Ground-state bootstrap of an anharmonic well in a magnetic field

A spinless particle of unit mass and charge moves in ℝ², with ħ = 1, in a uniform field B = 3 across the plane. H = ½(p − A)² + V, with A = ½B(−y, x) and
  V = 0.5(x² + y²) + 2(x²y − y³/3) + 0.5(x⁴ + y⁴).
Bound the ground energy E₀ on both sides.

Bounds, including those on V and trial energies, are rounded outwards (lower ones down, upper ones up). Widths, growth factors and percentages come from the printed numbers, and keep two significant digits.

Expanded,
  H = 0.5p_x² + 0.5p_y² − 1.5xp_y + 1.5yp_x + 0.5x⁴ + 0.5y⁴ + 2x²y − (2/3)y³ + 1.625x² + 1.625y².
Means are averaged over the symmetry x → −x with complex conjugation. The equations of motion are
  i[H, x] = p_x + 1.5y
  i[H, y] = p_y − 1.5x
  i[H, p_x] = 1.5p_y − 2x³ − 4xy − 3.25x
  i[H, p_y] = −1.5p_x − 2y³ − 2x² + 2y² − 3.25y
and stationarity gives
  O = x: ⟨p_x⟩ + 1.5⟨y⟩ = 0
  O = p_y: −1.5⟨p_x⟩ − 2⟨y³⟩ − 2⟨x²⟩ + 2⟨y²⟩ − 3.25⟨y⟩ = 0
  O = xy: ⟨xp_y⟩ + ⟨yp_x⟩ − 1.5⟨x²⟩ + 1.5⟨y²⟩ = 0
  O = xp_x: ⟨p_x²⟩ + 1.5⟨xp_y⟩ + 1.5⟨yp_x⟩ − 2⟨x⁴⟩ − 4⟨x²y⟩ − 3.25⟨x²⟩ = 0
  O = yp_y: ⟨p_y²⟩ − 1.5⟨xp_y⟩ − 1.5⟨yp_x⟩ − 2⟨y⁴⟩ − 2⟨x²y⟩ + 2⟨y³⟩ − 3.25⟨y²⟩ = 0
No operator lowers the ground energy, so ⟨O†[H, O]⟩ ≥ 0:
  O = x − iy: −⟨xp_y⟩ + ⟨yp_x⟩ + 1.5⟨x²⟩ + 1.5⟨y²⟩ + 1 ≥ 0
  O = p_x + ip_y: −1.5⟨p_x²⟩ − 1.5⟨p_y²⟩ + 2⟨x³p_y⟩ − 2⟨y³p_x⟩ − 2⟨x²p_x⟩ + 4⟨xyp_y⟩ + 2⟨y²p_x⟩ + 3.25⟨xp_y⟩ − 3.25⟨yp_x⟩ + 3⟨x²⟩ + 3⟨y²⟩ + 3.25 ≥ 0
  O = p_x − ip_y: 1.5⟨p_x²⟩ + 1.5⟨p_y²⟩ − 2⟨x³p_y⟩ + 2⟨y³p_x⟩ + 2⟨x²p_x⟩ − 4⟨xyp_y⟩ − 2⟨y²p_x⟩ − 3.25⟨xp_y⟩ + 3.25⟨yp_x⟩ + 3⟨x²⟩ + 3⟨y²⟩ + 3.25 ≥ 0
  O = p_x − ix: −⟨p_x²⟩ + 1.5⟨xp_y⟩ − 1.5⟨yp_x⟩ − 2⟨x⁴⟩ − 4⟨x²y⟩ − 0.25⟨x²⟩ + 2⟨y⟩ + 2.125 ≥ 0
  O = p_y − iy: −⟨p_y²⟩ + 1.5⟨xp_y⟩ − 1.5⟨yp_x⟩ − 2⟨y⁴⟩ − 2⟨x²y⟩ + 2⟨y³⟩ − 0.25⟨y²⟩ − 2⟨y⟩ + 2.125 ≥ 0
Products of x and p are Weyl-ordered.

The lowest Landau level and V ≥ −0.001, which a sum of squares proves, give E₀ ≥ 1.499. With mixed moments, H equals 1.85 + v†Gv, where the positive pivots of G's Gaussian elimination show that it is a sum of squares:
  v = (ip_y, p_x, y², ixy, x², y, ix, 1), G = [0.5, 0.391, −0.175, 0, 0.292, 0.961, −0.75, −0.0306; 0.391, 0.5, 0, −0.227, 0, 0.75, −0.955, 0; −0.175, 0, 0.5, −0.16, −0.138, −1/3, 0.003, −0.112; 0, −0.227, −0.16, 0.276, 0.268, 0.002, 0.433, −0.028; 0.292, 0, −0.138, 0.268, 0.5, 0.567, −0.004, −0.101; 0.961, 0.75, −1/3, 0.002, 0.567, 1.849, −1.44, −0.0615; −0.75, −0.955, 0.003, 0.433, −0.004, −1.44, 1.827, 0; −0.0306, 0, −0.112, −0.028, −0.101, −0.0615, 0, 0.066], pivots ≈ 0.50, 0.19, 0.34, 0.011, 0.015, 0.0015, 8.8×10⁻⁴, 0.0029
So E₀ ≥ 1.85.

By themselves, squares O†O with O above weight 2 add nothing, since their leading terms can't cancel. They count in the rows that impose both ⟨O†O⟩ ≥ 0 and ⟨O†[H, O]⟩ ≥ 0. The weights are 1 for x and y and 2 for each momentum. The table has the least and greatest ⟨H⟩ that the constraints allow, for all O up to a weight, from exactly checked semidefinite duals. The width between them is relative to E₀ − min V ≈ 1.95.

constraints | free moments | lower | upper | width | seconds
squares only | 16 | 1.855 | none | — | 0.02
both, weight 2 | 13 | 1.855 | 2.57 | 0.37 | 0.04
both, weight 3 | 27 | 1.9450 | 1.985 | 0.021 | 0.1
both, weight 4 | 43 | 1.949850 | 1.95029 | 2.3×10⁻⁴ | 0.6
both, weight 5 | 70 | 1.94988854 | 1.94988936 | 4.2×10⁻⁷ | 2

A trial state with 46 oscillator states a mode gives E₀ ≤ 1.94988861. With constraints left out at weight 4, each bound's distance from the opposite end of the best interval, [1.94988854, 1.94988861], grows by the factor in brackets:

restriction | lower | upper
momenta appear in no product | 1.937 (×330) | 2.53 (×1400)
no product of two momenta | 1.94970 (×4.9) | 1.9512 (×3.3)
no O above weight 2 mixes variables | 1.9483 (×41) | 1.962 (×30)
⟨O†[H, O]⟩ ≥ 0 only to weight 3, stationarity kept | 1.9461 (×98) | 1.975 (×63)
⟨O†O⟩ only to weight 3 | 1.94905 (×22) | 1.9570 (×18)

With ⟨H⟩ at most the trial state's energy, the constraints bound other means, beside uncertified values.

mean of | certified at weight 4 | an optimum with squares only
L = xp_y − yp_x | [0.05840, 0.05907] | 0.099
x² + y² | [0.51657, 0.51700] | 0.59
y | [−0.03086, −0.03034] | −0.0055
x² − y² | [0.01313, 0.01357] | −0.0088
(x² + y²)² | [0.5483, 0.5496] | 0.36

The trial states (x + iy)ᵐ exp(−(x² + y²)/4v) have energies
  m = 0: 0.25/v + 3.25v + 3v² ≤ 1.994 at v = 0.23
  m = 1: 0.5/v − 1.5 + 6.5v + 9v² ≤ 2.639 at v = 0.22
At B = 0, weight 4 and a trial state put the ground energy in [1.335424, 1.335478], so the diamagnetic shift is in [0.6144105, 0.6144647]. Keeping the zero-field state adds B²⟨x² + y²⟩/8 ≈ 0.768, which is 25% above the shift's upper bound. In other fields, at weight 4:

B | E₀ | ⟨xp_y − yp_x⟩
1.5 | [1.50624, 1.50678] | [0.0340, 0.0350]
4.5 | [2.54508, 2.54563] | [0.0714, 0.0746]
6 | [3.21200, 3.21269] | [0.0789, 0.0846]